Casimir bounds for Fe₁₃ as a polyhedron of 8 triangles and 7 quadrilaterals

All 13 sites are Fe³⁺ (s = 5/2). H = Σ J Sᵢ·Sⱼ over 26 bonds (model values, cm⁻¹):
J = 40 on 1–2, 1–4, 2–3, 2–12, 3–4, 4–5, 4–7, 5–6, 6–7, 6–9, 9–10, 12–13
J = 20 on 1–11, 2–4, 3–8, 4–6, 5–11, 7–8, 8–9, 8–10, 8–12, 8–13, 9–11, 10–11, 11–12, 11–13
Bound E₀, the lowest of its 1.3×10¹⁰ energies, by splitting H into solvable pieces.

Bounds, including those in the coupled state's steps, are rounded outwards (lower ones down, upper ones up). Gaps, the slack and its shares come from the printed numbers.

If H is a sum of pieces, E₀ is at least the sum of their lowest eigenvalues. S(A) sums the spins on the sites A, so S(A)² = Σ s(s+1) + 2Σ Sᵢ·Sⱼ. Two such spins of sizes a and b, coupled to c (written a ⊗ b → c), have S(A)·S(B) = [c(c+1) − a(a+1) − b(b+1)]/2. Images are under the 4 symmetries generated by (1 3)(5 7)(8 11) and (1 5)(2 6)(3 7)(9 12)(10 13).

Minimizing each bond, E₀ ≥ −12×40×(5/2)×(5/2 + 1) − 14×20×(5/2)×(5/2 + 1) = −6650. That would need S₄·S(1,2,3,5,6,7) = −6×8.75 = −52.5, below its minimum −40.

A star is a site with some of its neighbours. A linear program shares the couplings among stars:
  20 S₂·S(1,3,4,12) ≥ −20×(5/2)×(10 + 1) = −550; likewise S₆·S(4,5,7,9)
  20 S₄·S(1,3,5,7) ≥ −20×(5/2)×(10 + 1) = −550
  20 S₉·S(6,8,10,11) ≥ −20×(5/2)×(10 + 1) = −550; likewise S₁₂·S(2,8,11,13)
  20 S₁·S(2,4,11) ≥ −20×(5/2)×(15/2 + 1) = −425; likewise S₃·S(2,4,8), S₅·S(4,6,11) and S₇·S(4,6,8)
  20 S₁₀·S(8,9,11) ≥ −20×(5/2)×(15/2 + 1) = −425; likewise S₁₃·S(8,11,12)
Pairs in several pieces get their full J: 2×20 = 40 on 1–2, 1–4, 2–12, 9–10 (and pairs equivalent by symmetry). So E₀ ≥ −2×550 − 550 − 2×550 − 4×425 − 2×425 = −5300. No weights do better: ⟨Sᵢ·Sⱼ⟩ = −7.1875 on 1–2, 1–11; −6.875 on 1–4, 2–12; −6.25 on 2–4, 8–9; −6.5625 on 8–10; −8.125 on 9–10 (and images) obeys all such inequalities at this energy. But it makes S(8,9,10)² = 26.25 + 2×(−6.25 − 6.5625 − 8.125) = −15.625, below its minimum 0.75.

Adding triangles:
  30 S₄·S(1,3,5,7) ≥ −30×(5/2)×(10 + 1) = −825
  20 S₂·S(1,3,12) ≥ −20×(5/2)×(15/2 + 1) = −425; likewise S₆·S(5,7,9)
  5 S(1,2,4)² ≥ 5×(1/2)×(3/2) = 3.75; likewise S(2,3,4)², S(4,5,6)² and S(4,6,7)²
  10 S₂·S(1,12) ≥ −10×(5/2)×(5 + 1) = −150; likewise S₂·S(3,12), S₆·S(5,9) and S₆·S(7,9)
  20 S₈·S(3,7) ≥ −20×(5/2)×(5 + 1) = −300; likewise S₁₁·S(1,5)
  10 S(8,9,10)² ≥ 10×(1/2)×(3/2) = 7.5; likewise S(8,12,13)², S(9,10,11)² and S(11,12,13)²
Pairs in several pieces get their full J: 20 + 2×10 = 40 on 1–2, 2–12; 30 + 10 = 40 on 1–4; 2×10 = 20 on 2–4; 2×20 = 40 on 9–10 (and pairs equivalent by symmetry). Subtract the squares' s(s+1) terms, 180×8.75 = 1575. So E₀ ≥ −825 − 2×425 + 4×3.75 − 4×150 − 2×300 + 4×7.5 − 1575 = −4405. Bicliques such as S(8,11)·S(9,10,12,13) gain nothing.

S(A)², S(B)² and S(A)·S(B) commute, so mixed pieces are solvable too, bonded or not:
  6.4 S₂·S(1,3,4,12) + S(1,3,4,12)² is least at 5/2 ⊗ 8 → 11/2: 6.4×(−22.5) + 72 = −72 [2 images]
  18 S₄·S(1,3,5,7) ≥ −18×(5/2)×(10 + 1) = −495
  20 S₁·S(2,4,11) + 3.4 S(2,4,11)² is least at 5/2 ⊗ 13/2 → 4: 20×(−18.75) + 3.4×48.75 = −209.25 [4 images]
  13.6 S₂·S(1,3,12) − S(1,3,12)² is least at 5/2 ⊗ 15/2 → 5: 13.6×(−21.25) − 63.75 = −352.75 [2 images]
  20 S(8,11)·S(9,10) + 20 S(9,10)² is least at 5 ⊗ 3 → 2: 20×(−18) + 20×12 = −120 [2 images]
  −6.8 S₂·S₈ ≥ −6.8×(5/2)×(5/2) = −42.5; likewise S₂·S₁₁, S₆·S₈ and S₆·S₁₁
  20 S₂·S₁₂ ≥ −20×(5/2)×(5/2 + 1) = −175; likewise S₆·S₉
  −13.6 S₄·S₈ ≥ −13.6×(5/2)×(5/2) = −85; likewise S₄·S₁₁
  −2 S₄·S₉ ≥ −2×(5/2)×(5/2) = −12.5; likewise S₄·S₁₂
Pairs in several pieces get their full J: 20 + 13.6 + 6.4 = 40 on 1–2, 2–12; 2 − 2 = 0 on 1–3, 1–12, 4–9; 20 + 18 + 2 = 40 on 1–4; 2×6.8 + 6.4 = 20 on 2–4; 6.8 − 6.8 = 0 on 2–8; 2×6.8 − 13.6 = 0 on 4–8 (and pairs equivalent by symmetry). Subtract the squares' s(s+1) terms, 122.8×8.75 = 1074.5. So E₀ ≥ −2×72 − 495 − 4×209.25 − 2×352.75 − 2×120 − 4×42.5 − 2×175 − 2×85 − 2×12.5 − 1074.5 = −4211.

Any state's mean energy bounds E₀ from above. A collinear state with 2, 4, 6, 8, 11 down frustrates 2–4, 4–6, 9–10, 12–13 and gives −10×250 − 12×125 + 2×125 + 2×250 = −3250. In a coupled state Sᵢ acts as gᵢS(A) (projection theorem), with g = 1 at first. Joining A to B adds the energy K times the product S(A)·S(B), where K = Σ J gᵢgⱼ over the bonds between them:
  Align S(1,3,12) to 15/2: g = 1/3.
  Align S(5,7,9) to 15/2: g = 1/3.
  Align S(8,11) to 5: g = 1/2.
  Align S(10,13) to 5: g = 1/2.
  S(1,3,12) with S₂, 15/2 ⊗ 5/2 → 5: product (30 − 63.75 − 8.75)/2 = −21.25, K = 3×40×(1/3) = 40, energy −850; g scales by (63.75 − 21.25)/30 = 17/12 and −5/12.
  S(5,7,9) with S₆, 15/2 ⊗ 5/2 → 5: product (30 − 63.75 − 8.75)/2 = −21.25, K = 3×40×(1/3) = 40, energy −850; g scales by (63.75 − 21.25)/30 = 17/12 and −5/12.
  S(1,2,3,12) with S(5,6,7,9), 5 ⊗ 5 → 10: product (110 − 30 − 30)/2 = 25, K = 0, energy 0; g scales by 1/2 and 1/2.
  S(1,2,3,5,6,7,9,12) with S₄, 10 ⊗ 5/2 → 15/2: product (63.75 − 110 − 8.75)/2 = −27.5, K = 4×40×(17/72) + 2×20×(−5/24) = 265/9, energy −14575/18; g scales by (110 − 27.5)/63.75 = 22/17 and −5/17.
  S(1…7,9,12) with S(10,13), 15/2 ⊗ 5 → 17/2: product (80.75 − 63.75 − 30)/2 = −6.5, K = 2×40×(11/36)×(1/2) = 110/9, energy −715/9; g scales by (63.75 − 6.5)/80.75 = 229/323 and 94/323.
  S(1…7,9,10,12,13) with S(8,11), 17/2 ⊗ 5 → 7/2: product (15.75 − 80.75 − 30)/2 = −47.5, K = 8×20×(2519/11628)×(1/2) + 4×20×(47/323)×(1/2) > 23.1510, energy < −1099.67.
So E₀ ≤ −2×850 − 14575/18 − 715/9 − 1099.67 < −3688.8, with S = 7/2.

method | certified E₀ | relative gap to −3851.9
26 bonds | ≥ −6650.0 | 73%
+ 239 stars | ≥ −5300.0 | 38%
+ 8 triangles | ≥ −4405.0 | 14%
+ 19 bicliques | ≥ −4405.0 | 14%
21 pieces as above | ≥ −4211.0 | 9.3%
best mixed pieces found on pairs, ≤ 6 connected sites, stars or bicliques (1 s) | ≥ −4089.1 | 6.2%
SDP, ⟨O†O⟩ ≥ 0 for O linear in the spins (29 moments, <0.1 s) | ≥ −4803.9 | 25%
SDP, O quadratic (913 moments, 1 s) | ≥ −3872.4 | 0.53%
collinear | ≤ −3250.0 | 16%
coupled | ≤ −3688.8 | 4.2%
matrix-product state (80 multiplets kept, S = 7/2, 9 s) | ≤ −3851.9 | 0

Uncertified ⟨Sᵢ·Sⱼ⟩, averaged over images, in the matrix-product state (coupled state in brackets): −6.80 (−7.08) on 1–2, −6.73 (−6.49) on 1–4, −6.43 (−5.15) on 1–11, 5.49 (5.73) on 2–4, −6.73 (−7.08) on 2–12, −4.56 (−5.15) on 8–9, −2.84 (−3.46) on 8–10, −3.27 (−0.99) on 9–10. The last split's slack, −3851.9 + 4211 = 359.1, divides among its pieces by how far their means in that state (from unrounded correlations) exceed their minima:
piece | mean | minimum | share with images
20 S(8,11)·S(9,10) + 20 S(9,10)² | −77 | −120 | 24%
20 S₂·S₁₂ | −134.6 | −175 | 23%
20 S₁·S(2,4,11) + 3.4 S(2,4,11)² | −197.3 | −209.25 | 13%
−2 S₄·S₉ | 9 | −12.5 | 12%
13.6 S₂·S(1,3,12) − S(1,3,12)² | −335.6 | −352.75 | 10%
−6.8 S₂·S₈ | −35.6 | −42.5 | 8%
6.4 S₂·S(1,3,4,12) + S(1,3,4,12)² | −62.8 | −72 | 5%
−13.6 S₄·S₈ | −79.5 | −85 | 3%
18 S₄·S(1,3,5,7) | −485 | −495 | 3%
Rounding makes the shares total 101%.